Casimir bounds for Fe₁₆ as a polyhedron of 12 triangles and 8 quadrilaterals

All 16 sites are Fe³⁺ (s = 5/2). H = Σ J Sᵢ·Sⱼ over 34 bonds (model values, cm⁻¹):
J = 10 on the path 1–2–…–16, 1–3, 1–5, 1–7, 2–4, 2–9, 3–5, 4–10, 6–8, 6–10, 6–11, 6–13, 7–9, 8–14, 9–11, 9–15, 12–15, 12–16, 13–16, 14–16
Bound E₀, the lowest of its 2.8×10¹² energies, by splitting H into solvable pieces.

Bounds, including those in the coupled state's steps, are rounded outwards (lower ones down, upper ones up). Gaps, the slack and its shares come from the printed numbers.

If H is a sum of pieces, E₀ is at least the sum of their lowest eigenvalues. S(A) sums the spins on the sites A, so S(A)² = Σ s(s+1) + 2Σ Sᵢ·Sⱼ. Two such spins of sizes a and b, coupled to c (written a ⊗ b → c), have S(A)·S(B) = [c(c+1) − a(a+1) − b(b+1)]/2. Images are under the 8 symmetries generated by (1 14)(2 15)(3 16)(4 12)(5 13)(7 8)(10 11), (1 4)(7 10)(8 11)(12 14) and (2 5)(6 9)(13 15).

Minimizing each bond, E₀ ≥ −34×10×(5/2)×(5/2 + 1) = −2975. That would need S₆·S(5,7,8,10,11,13) = −6×8.75 = −52.5, below its minimum −40.

A star is a site with some of its neighbours. A linear program shares the couplings among stars:
  5 S₆·S(5,7,8,10,11,13) ≥ −5×(5/2)×(15 + 1) = −200; likewise S₉·S(2,7,8,10,11,15)
  5 S₁·S(2,3,5,7) ≥ −5×(5/2)×(10 + 1) = −137.5; likewise S₄·S(2,3,5,10), S₁₂·S(11,13,15,16) and S₁₄·S(8,13,15,16)
  5 S₂·S(1,3,4,9) ≥ −5×(5/2)×(10 + 1) = −137.5; likewise S₅·S(1,3,4,6), S₁₃·S(6,12,14,16) and S₁₅·S(9,12,14,16)
  5 S₃·S(1,2,4,5) ≥ −5×(5/2)×(10 + 1) = −137.5; likewise S₁₆·S(12,13,14,15)
  5 S₇·S(1,6,8,9) ≥ −5×(5/2)×(10 + 1) = −137.5; likewise S₈·S(6,7,9,14), S₁₀·S(4,6,9,11) and S₁₁·S(6,9,10,12)
Pairs in several pieces get their full J: 2×5 = 10 on 1–2, 1–3, 1–7, 2–3, 2–9, 6–7, 7–8 (and pairs equivalent by symmetry). So E₀ ≥ −2×200 − 4×137.5 − 4×137.5 − 2×137.5 − 4×137.5 = −2325. No weights do better: ⟨Sᵢ·Sⱼ⟩ = −6.875 on 1–2; −7.5 on 1–3, 2–9; −6.25 on 1–7, 2–3, 6–7; −8.75 on 7–8 (and images) obeys all such inequalities at this energy. But it makes S(6,7,8)² = 26.25 + 2×(−2×6.25 − 8.75) = −16.25, below its minimum 0.75.

Adding triangles:
  5 S₆·S(5,7,8,13) ≥ −5×(5/2)×(10 + 1) = −137.5; likewise S₆·S(5,10,11,13), S₉·S(2,7,8,15) and S₉·S(2,10,11,15)
  5 S₁·S(2,7) ≥ −5×(5/2)×(5 + 1) = −75 [8 images]
  2.5 S(1,2,3)² ≥ 2.5×(1/2)×(3/2) = 1.875 [8 images]
  2.5 S(6,7,8)² ≥ 2.5×(1/2)×(3/2) = 1.875; likewise S(6,10,11)², S(7,8,9)² and S(9,10,11)²
Pairs in several pieces get their full J: 2×5 = 10 on 1–2, 1–3, 1–7, 2–3, 2–9, 6–7, 7–8 (and pairs equivalent by symmetry). Subtract the squares' s(s+1) terms, 90×8.75 = 787.5. So E₀ ≥ −4×137.5 − 8×75 + 8×1.875 + 4×1.875 − 787.5 = −1915. Bicliques such as S(6,9)·S(7,8,10,11) gain nothing.

S(A)², S(B)² and S(A)·S(B) commute, so mixed pieces are solvable too, bonded or not:
  9 S₆·S(5,7,8,10,11,13) + 0.8 S(5,7,8,10,11,13)² is least at 5/2 ⊗ 14 → 23/2: 9×(−37.5) + 0.8×210 = −169.5 [2 images]
  −1.5 S₂·S(7…11) + 0.3 S(7…11)² is least at 5/2 ⊗ 11/2 → 8: −1.5×13.75 + 0.3×35.75 = −9.9 [4 images]
  −0.7 S(7,8)·S(2,9,10,11) + 0.25 S(7,8)² + 0.3 S(2,9,10,11)² is least at 5 ⊗ 5 → 10: −0.7×25 + 0.25×30 + 0.3×30 = −1 [8 images]
  7.3 S₁·S(2,3,5,7) + 1.15 S(2,3,5,7)² is least at 5/2 ⊗ 7 → 9/2: 7.3×(−20) + 1.15×56 = −81.6 [4 images]
  −2.3 S₇·S(1,2,3,5) + 1.35 S(1,2,3,5)² is least at 5/2 ⊗ 2 → 9/2: −2.3×5 + 1.35×6 = −3.4 [4 images]
  5 S₁·S₇ ≥ −5×(5/2)×(5/2 + 1) = −43.75; likewise S₄·S₁₀, S₈·S₁₄ and S₁₁·S₁₂
  −10 S₂·S₅ ≥ −10×(5/2)×(5/2) = −62.5; likewise S₁₃·S₁₅
  1.3 S₂·S₉ ≥ −1.3×(5/2)×(5/2 + 1) = −11.375; likewise S₅·S₆, S₆·S₁₃ and S₉·S₁₅
  −1.6 S₂·S₁₅ ≥ −1.6×(5/2)×(5/2) = −10; likewise S₅·S₁₃
Pairs in several pieces get their full J: 7.3 + 2.7 = 10 on 1–2, 1–3; 7.3 + 5 − 2.3 = 10 on 1–7; 2×2.7 + 2×2.3 = 10 on 2–3; 2×2.7 + 2×2.3 − 10 = 0 on 2–5; 2.3 + 1.6 + 0.6 − 0.7 − 1.5 − 2.3 = 0 on 2–7; 1.6 + 0.6 − 0.7 − 1.5 = 0 on 2–8; 9 + 1.3 + 2×0.6 − 1.5 = 10 on 2–9; 1.6 − 1.6 = 0 on 2–15; 2.3 − 2.3 = 0 on 3–7; 9 + 4×0.6 − 2×0.7 = 10 on 6–7; 2×1.6 + 8×0.6 + 4×0.5 = 10 on 7–8; 2×1.6 + 4×0.6 − 8×0.7 = 0 on 7–10, 7–11 (and pairs equivalent by symmetry). Subtract the squares' s(s+1) terms, 69.2×8.75 = 605.5. So E₀ ≥ −2×169.5 − 4×9.9 − 8×1 − 4×81.6 − 4×3.4 − 4×43.75 − 2×62.5 − 4×11.375 − 2×10 − 605.5 = −1697.6.

Any state's mean energy bounds E₀ from above. A collinear state with 2, 5, 7, 8, 10, 11, 13, 15 down frustrates 1–3, 3–4, 7–8, 10–11, 12–16, 14–16 and gives −28×62.5 + 6×62.5 = −1375. In a coupled state Sᵢ acts as gᵢS(A) (projection theorem), with g = 1 at first. Joining A to B adds the energy K times the product S(A)·S(B), where K = Σ J gᵢgⱼ over the bonds between them:
  Align S(1,4) to 5: g = 1/2.
  Align S(2,5,7,10) to 10: g = 1/4.
  Align S(13,15) to 5: g = 1/2.
  S(13,15) with S₁₆, 5 ⊗ 5/2 → 11/2: product (35.75 − 30 − 8.75)/2 = −1.5, K = 2×10×(1/2) = 10, energy −15; g scales by (30 − 1.5)/35.75 = 114/143 and 29/143.
  S₁₁ with S(13,15,16), 5/2 ⊗ 11/2 → 8: product (72 − 8.75 − 35.75)/2 = 13.75, K = 0, energy 0; g scales by (8.75 + 13.75)/72 = 5/16 and 11/16.
  S(1,4) with S₃, 5 ⊗ 5/2 → 11/2: product (35.75 − 30 − 8.75)/2 = −1.5, K = 2×10×(1/2) = 10, energy −15; g scales by (30 − 1.5)/35.75 = 114/143 and 29/143.
  S(11,13,15,16) with S₁₂, 8 ⊗ 5/2 → 11/2: product (35.75 − 72 − 8.75)/2 = −22.5, K = 10×(5/16) + 2×10×(57/208) + 10×(29/208) = 10, energy −225; g scales by (72 − 22.5)/35.75 = 18/13 and −5/13.
  S(1,3,4) with S₉, 11/2 ⊗ 5/2 → 8: product (72 − 35.75 − 8.75)/2 = 13.75, K = 0, energy 0; g scales by (35.75 + 13.75)/72 = 11/16 and 5/16.
  S₈ with S(11,12,13,15,16), 5/2 ⊗ 11/2 → 8: product (72 − 8.75 − 35.75)/2 = 13.75, K = 0, energy 0; g scales by (8.75 + 13.75)/72 = 5/16 and 11/16.
  S(1,3,4,9) with S₆, 8 ⊗ 5/2 → 21/2: product (120.75 − 72 − 8.75)/2 = 20, K = 0, energy 0; g scales by (72 + 20)/120.75 = 16/21 and 5/21.
  S(8,11,12,13,15,16) with S₁₄, 8 ⊗ 5/2 → 11/2: product (35.75 − 72 − 8.75)/2 = −22.5, K = 10×(5/16) + 2×10×(5643/21632) + 10×(2871/21632) = 8045/832, energy < −217.56; g scales by (72 − 22.5)/35.75 = 18/13 and −5/13.
  S(2,5,7,10) with S(8,11…16), 10 ⊗ 11/2 → 31/2: product (255.75 − 110 − 35.75)/2 = 55, K = 10×(1/4)×(45/104) + 10×(1/4)×(4455/10816) < 2.1115, energy < 116.14; g scales by (110 + 55)/255.75 = 20/31 and 11/31.
  S(1,3,4,6,9) with S(2,5,7,8,10…16), 21/2 ⊗ 31/2 → 5: product (30 − 120.75 − 255.75)/2 = −173.25, K > 6.70478, energy < −1161.60.
So E₀ ≤ −2×15 − 225 − 217.56 + 116.14 − 1161.60 < −1518.0, with S = 5.

method | certified E₀ | relative gap to −1581.4
34 bonds | ≥ −2975.0 | 88%
+ 268 stars | ≥ −2325.0 | 47%
+ 12 triangles | ≥ −1915.0 | 21%
+ 33 bicliques | ≥ −1915.0 | 21%
34 pieces as above | ≥ −1697.6 | 7.3%
best mixed pieces found on pairs, ≤ 6 connected sites, stars or bicliques (0.5 s) | ≥ −1662.7 | 5.1%
SDP, ⟨O†O⟩ ≥ 0 for O linear in the spins (30 moments, <0.1 s) | ≥ −2009.7 | 27%
SDP, O quadratic (1218 moments, 3 s) | ≥ −1591.9 | 0.66%
collinear | ≤ −1375.0 | 13%
coupled | ≤ −1518.0 | 4.0%
matrix-product state (80 multiplets kept, S = 4, 18 s) | ≤ −1581.4 | 0

Uncertified ⟨Sᵢ·Sⱼ⟩, averaged over images, in the matrix-product state (coupled state in brackets): −5.98 (−5.93) on 1–2, −1.35 (−1.91) on 1–3, −7.09 (−6.43) on 1–7, −2.63 (−1.86) on 2–3, −6.41 (−5.97) on 2–9, −6.19 (−6.42) on 6–7, 4.57 (5.81) on 7–8. The last split's slack, −1581.4 + 1697.6 = 116.2, divides among its pieces by how far their means in that state (from unrounded correlations) exceed their minima:
piece | mean | minimum | share with images
5 S₁·S₇ | −35.5 | −43.75 | 28%
−2.3 S₇·S(1,2,3,5) + 1.35 S(1,2,3,5)² | 3.5 | −3.4 | 24%
−0.7 S(7,8)·S(2,9,10,11) + 0.25 S(7,8)² + 0.3 S(2,9,10,11)² | 1.26 | −1 | 16%
1.3 S₂·S₉ | −8.3 | −11.375 | 11%
−1.5 S₂·S(7…11) + 0.3 S(7…11)² | −7.0 | −9.9 | 10%
7.3 S₁·S(2,3,5,7) + 1.15 S(2,3,5,7)² | −79.7 | −81.6 | 7%
9 S₆·S(5,7,8,10,11,13) + 0.8 S(5,7,8,10,11,13)² | −168.0 | −169.5 | 3%
−1.6 S₂·S₁₅ | −9.0 | −10 | 2%
−10 S₂·S₅ | −61.87 | −62.5 | 1%
Rounding makes the shares total 102%.